Certified correlations of the spin-1 Heisenberg zigzag ladder with unequal legs

Each cell n ∈ ℤ has spins aₙ and bₙ of length 1 (ħ = 1), and

H = Σₙ [aₙ·bₙ + bₙ·aₙ₊₁ + 2 aₙ·aₙ₊₁ + 0.5 bₙ·bₙ₊₁].

Bound the mean of O = (aₙ·bₙ)², averaged over n, in every ground state, and then other correlations.

Bounds are rounded outwards (lower ones down, upper ones up). Widths come from the printed bounds.

The spectrum of O runs from 1 to 4. A matrix-product state of bond dimension χ = 48 has energy at most U = −3.6876 per cell. A ground state of H is a trial state for H + tΣₙO, so if that operator's energy is at least L(t), then t⟨O⟩ ≥ L(t) − U.

For t = −0.5, that operator is the sum of the translates of

K = 0.12 a₁·b₁ + 0.88 a₂·b₂ + 0.84 b₁·a₂ + 0.16 b₂·a₃ + 1.06 a₁·a₂ + 0.94 a₂·a₃ + 0.5 b₁·b₂ − 0.12 (a₁·b₁)² − 0.38 (a₂·b₂)².

The lowest sectors of K begin at −5.017 for total spin 1, −5.0183 for 2 and −4.946 for 3. So ⟨O⟩ ≤ (−5.019 + 3.6876)/(−0.5) ≤ 2.663.

Averaged over translations, any state's density matrix on the consecutive sites a₁, b₁, a₂, b₂, a₃, b₃, a₄ (written a₁…a₄) has equal marginals on its first and last five spins. Minimizing the energy over all such matrices, at round values of t picked with hindsight from the optimization below, gives:

t | L(t) | ⟨O⟩
−0.5 | −4.879 | ≤ 2.383
−0.2 | −4.2016 | ≤ 2.570
−0.1 | −4.0657 | ≤ 3.781
5 | 1.316 | ≥ 1.000
10 | 6.324 | ≥ 1.001
20 | 16.329 | ≥ 1.000

With t optimized for each side, and shown rounded, the interval closes as follows. Each row rests on separate certificates, which are not printed. At infinite t, H drops out, which leaves a bound on O alone, such as an end of its spectrum. Widths are fractions of the operator's spectral range.

best cluster tried of each length, by L(0) | L(0) | best t (lower, upper) | ⟨O⟩ | width | time
a₁…b₂ | −5.00001 | ∞, −1.269 | 1 to 3.342 | 78% | 0.09 s
a₁…a₃ | −4.061 | ∞, −0.5175 | 1 to 2.652 | 55% | 0.2 s
a₁…b₃ | −3.943 | ∞, −0.3794 | 1 to 2.489 | 50% | 0.4 s
a₁…a₄ | −3.932 | 8.6, −0.3115 | 1.001 to 2.239 | 41% | 1 s

Without any U, a₁…a₄ allows 1 to 4; with U = −2.49999 (χ = 1), 1 to 3.876; with U = −3.277 (χ = 2), 1 to 3.154; with U = −3.489 (χ = 4), 1 to 2.776; with U = −3.569 (χ = 8), 1 to 2.587.

The same method bounds other means. The last two columns, from the density matrix that gives L(0) and from the trial state, are uncertified.

operator | spectral range | proved on a₁…a₄ | width | at L(0) | trial state
aₙ·bₙ | 3 | −1.160 to 0.841 | 67% | −0.306 | −0.219
aₙ·aₙ₊₁ | 3 | −1.501 to −1.066 | 15% | −1.328 | −1.304
bₙ·bₙ₊₁ | 3 | −1.501 to −0.830 | 22% | −1.328 | −1.285
(aₙ·bₙ)² | 3 | 1.001 to 2.239 | 41% | 1.340 | 1.409
aₙ·bₙ₊₁ | 3 | −0.821 to 0.970 | 60% | 0.634 | 0.388
aₙ·aₙ₊₂ | 3 | 0.152 to 1 | 28% | 0.634 | 0.608
bₙ·bₙ₊₂ | 3 | −0.657 to 1 | 55% | 0.634 | 0.530
aₙ·bₙ₊₂ | 3 | −1.474 to 0.844 | 77% | −1.328 | −0.425

These averages over n have consequences. The spins aₙ and aₙ₊₁ are entangled for at least some n, as −1.066 < −1, the limit for separable states. The signs of ⟨aₙ·bₙ⟩, ⟨aₙ·bₙ₊₁⟩, ⟨bₙ·bₙ₊₂⟩ and ⟨aₙ·bₙ₊₂⟩ stay open.